H at 2 bohr from a hard wall, in a magnetic field of 1: finding a lower bound with a short, complete proof

An electron moves at distance r from a nucleus of charge 1 fixed at the origin. A magnetic field of strength 1 is parallel to z. In the symmetric gauge, and with spin left out, it adds 1²/8 times the squared distance from the axis. A hard wall confines it to z ≥ −2. E is the lowest level with angular momentum 0 about the z axis. In atomic units
  H = −∇²/2 + V, with V = (r² − z²)/8 − 1/r.
A large variational calculation gives a computed E, which guides the searches but is not used in the proofs. The task is to prove a lower bound without a basis set, and to find an upper bound.

The configurations are |z| ≤ r with z ≥ −2. The lowest state is unique and has no nodes, so it is a function of r and z. With Δ = ∇²,
  |∇r|² = 1, |∇z|² = 1, ∇r·∇z = z/r, Δr = 2/r, Δz = 0.

The local energy of φ = exp(−S) is
  W = Hφ/φ = V + ΔS/2 − |∇S|²/2.
For any state ψ of this form, integration by parts gives ⟨ψ|H − W|ψ⟩ = ∫|∇ψ − ψ∇φ/φ|²/2 ≥ 0, so E ≥ inf W (Barta's inequality). Here S must be finite inside the region. It may have cusps, but no kink across a surface, which would add a delta function to W. To be checked by hand, the proof must be short, so allow at most 25 terms in the numerator of W minus a constant, as one fraction in r and z. Limits are for ε → 0⁺. Proved bounds are rounded outwards.

A beam search adds simple terms to S one at a time, within that limit, with constants sized from the variational calculation. At each step it keeps up to three forms of S, judged by their gap to the computed E and the length of the numerator, and in all it tries about 25. The steps below retrace the start of the winning form, and show in hindsight that all but the last fall short of the final bound. Each new term is compared with others that are picked afterwards, from those that do clearly worse, or from the best few of those that are too long for the search.

Start with S = αr + βz + γ ln(2 + z), for which
  W = (α − 1)/r + (r² − z²)/8 − α²/2 − γ/(2(2 + z)²) − (β + γ/(2 + z))²/2 − αz(β + γ/(2 + z))/r.
A search over simple configurations finds a few that bound inf W from above.
  At r = ε, z = ε (at the origin, along +z), εW tends to C₁ = α − 1, which must not be negative.
  At r = 1/ε, z = 1/ε (far away, along +z), W tends to W₁ = −α²/2 − αβ − β²/2.
  At r = 1.5, z = −1.5 (along −z), W is W₂ = −α²/2 + αβ + 2αγ − β²/2 − 2βγ − 2γ² + 2α/3 − 2γ − 2/3.
So inf W ≤ W₁/2 + W₂/2 + 2C₁/3 = −α²/2 + αγ − β²/2 − βγ − γ² + α − γ − 1 = −1/2 − (α − γ − 1)²/2 − (β + γ)²/2. Whatever the coefficients, that is at most −0.5.

Some candidates for a term δf, with all the coefficients optimized (computed):
  f | terms in the numerator | best δ | inf W
  r² − z² | 16 | 0.11 | −0.368
  1/(7 + z) | 24 | −54 | −0.429
  z²/(2 + r) | 41 | −0.13 | −0.452
  ln(1 + z²) | 24 | −0.039 | −0.494
The winning form has f = r² − z², for which Δf = 4, so that S = αr + βz + γ ln(2 + z) + δ(r² − z²).
The winning form has one more term, ln(3 + z), which raises inf W to about −0.348 (computed). But no short proof is found beyond this step, so stop here.
This step's optimum has α ≈ 1.00, β ≈ 0.0843, γ ≈ −0.284 and δ ≈ 0.110. To leave room to round the coefficients, aim for E ≥ −0.38. No short proof of that is found, nor of E ≥ −0.4, so settle for E ≥ −0.42. The best bound proved along the way is E ≥ −0.38, with S = r + z/15 − ln(2 + z)/5 + (r² − z²)/10, but its proof is not short enough to check by hand.

Round the coefficients to fractions one at a time, optimizing the rest again. Repeat with larger denominators, and keep the shortest proof found. With S = r + z/15 − ln(2 + z)/5 + (r² − z²)/10,
  ∂S/∂r = 1 + r/5
  ∂S/∂z = 1/15 − z/5 − 1/(5(2 + z)) = −(1 + 5z + 3z²)/(15(2 + z))
  ΔS = 2/r + 2/5 + 1/(5(2 + z)²)
Multiply W + 0.42 by D = 1800r(2 + z)², which is positive, one part at a time:
  D(V + 0.42) = −7200 + 3024r − 7200z + 3024rz − 1800z² + 900r³ − 144rz² + 900r³z − 900rz³ + 225r³z² − 225rz⁴
  DΔS/2 = 7200 + 1620r + 7200z + 1440rz + 1800z² + 360rz²
  D|∇S|²/2 = 36r(2 + z)²(5 + r)² − 24z(1 + 5z + 3z²)(2 + z)(5 + r) + 4r(1 + 5z + 3z²)²
    = 3604r − 240z + 1440r² + 3592rz − 1320z² + 144r³ + 1440r²z + 760rz² − 1320z³ + 144r³z + 360r²z² − 144rz³ − 360z⁴ + 36r³z² − 36rz⁴
  N = D(W + 0.42) = 1040r + 240z − 1440r² + 872rz + 1320z² + 756r³ − 1440r²z − 544rz² + 1320z³ + 756r³z − 360r²z² − 756rz³ + 360z⁴ + 189r³z² − 189rz⁴
First put r = v + z, with z ≥ 0 and v ≥ 0. Then
  N = 1040v + 1280z − 1440v² − 2008vz + 752z² + 756v³ + 828v²z − 1156vz² + 92z³ + 756v³z + 1908v²z² + 792vz³ + 189v³z² + 567v²z³ + 378vz⁴
Rounding each coefficient down gives N ≥ 2Q, where
  Q = 500v + 600z − 750v² − 1050vz + 375z² + 375v³ + 410v²z − 600vz² + 46z³ + 375v³z + 950v²z² + 395vz³ + 90v³z² + 280v²z³ + 185vz⁴
    = 5(1 − v)²(75v + 120z + 19vz + 60z²) + 125v + 55vz + 75z² + 46z³ + 280v³z + 650v²z² + 395vz³ + 90v³z² + 280v²z³ + 185vz⁴
For the remaining configurations put r = 2 − 2v + w and z = 2v − 2, with 0 ≤ v ≤ 1 and w ≥ 0. Then
  N = 288 − 1632v + 144w + 4000v² + 48vw − 2656v³ + 1136v²w − 6336v³w + 3096v²w² + 6048v⁴w − 4536v³w² + 756v²w³
    = 70v²w(6 − 7v)² + 264(1 − 3v + 2v²)² + 32v²(1 − v²)(4 − 5w)² + 720v²w(w − v)² + 8(1 − v)(7w + 72v³ + 187v²w²) + 8(1 − v)²(3 + 11w + 4v² + 35vw + 46v²w + 100v²w²) + 250v⁴w + 36v²w³
In the final forms, every term is a product of squares and of factors that are nonnegative in the allowed ranges, so W ≥ −0.42 everywhere, and E ≥ −0.42.

For an upper bound, try ψ = P exp(−S), with S = α(r + z) and P equal to (2 + z) times a polynomial. With the parameters optimized (computed), a constant polynomial gives −0.087. Add up to three more terms, one at a time, for as long as each closes at least 5% of the gap to the computed E and leaves the working short.
For the first of them, 11 candidates are tried. The best, and a few of those that do clearly worse, would give:
  r − z: −0.247
  r: −0.218
  z: −0.214
  rz: −0.179
Keep r − z.
The other 10 are tried for the next term, and are listed in the same way:
  rz: −0.256
  z²: −0.272
  r³: −0.248
Keep z².
The other nine are tried for the next term, and are listed in the same way:
  r²: −0.275
  (r − z)²: −0.281
  z: −0.277
  rz²: −0.273
Keep (r − z)².

Take S = 5(r + z)/6 and P = (2 + z)(43 + (r − z)² − 14r + 14z + 3z²). By the variational principle E ≤ ⟨WP² + |∇P|²/2⟩/⟨P²⟩, where ⟨X⟩ is the mean of X with weight exp(−2S). Here
  W = V + ΔS/2 − |∇S|²/2 = −1/(6r) − 25/36 − 25z/(36r) + r²/8 − z²/8
  P² = 7396 − 4816r + 12212z + 1128r² − 7072rz + 8825z² − 112r³ + 1464r²z − 4132rz² + 3812z³ + 4r⁴ − 128r³z + 666r²z² − 1300rz³ + 1052z⁴ + 4r⁴z − 44r³z² + 132r²z³ − 232rz⁴ + 176z⁵ + r⁴z² − 4r³z³ + 12r²z⁴ − 16rz⁵ + 16z⁶
  |∇P|²/2 = 5825/2 − 1988z/r − 1390r − 2510z²/r + 4416z + 241r² − 1304rz − 1270z³/r + 2792z² − 18r³ + 128r²z − 506rz² − 304z⁴/r + 808z³ + r⁴/2 − 4r³z + 24r²z² − 62rz³ − 24z⁵/r + 106z⁴
Put r = v + w and z = v − w. The volume element is proportional to v + w, with w from 0 to 2 + v and v from 0 to ∞. Every integrand is then a polynomial times an exponential, and ∫vⁿ exp(−kv) = n!/kⁿ⁺¹.
With the exact means, ⟨P²⟩ ≈ 928.0 and ⟨WP² + |∇P|²/2⟩ ≈ −259.4, which proves E ≤ −0.279.

Together, −0.42 ≤ E ≤ −0.279, a window of 0.141.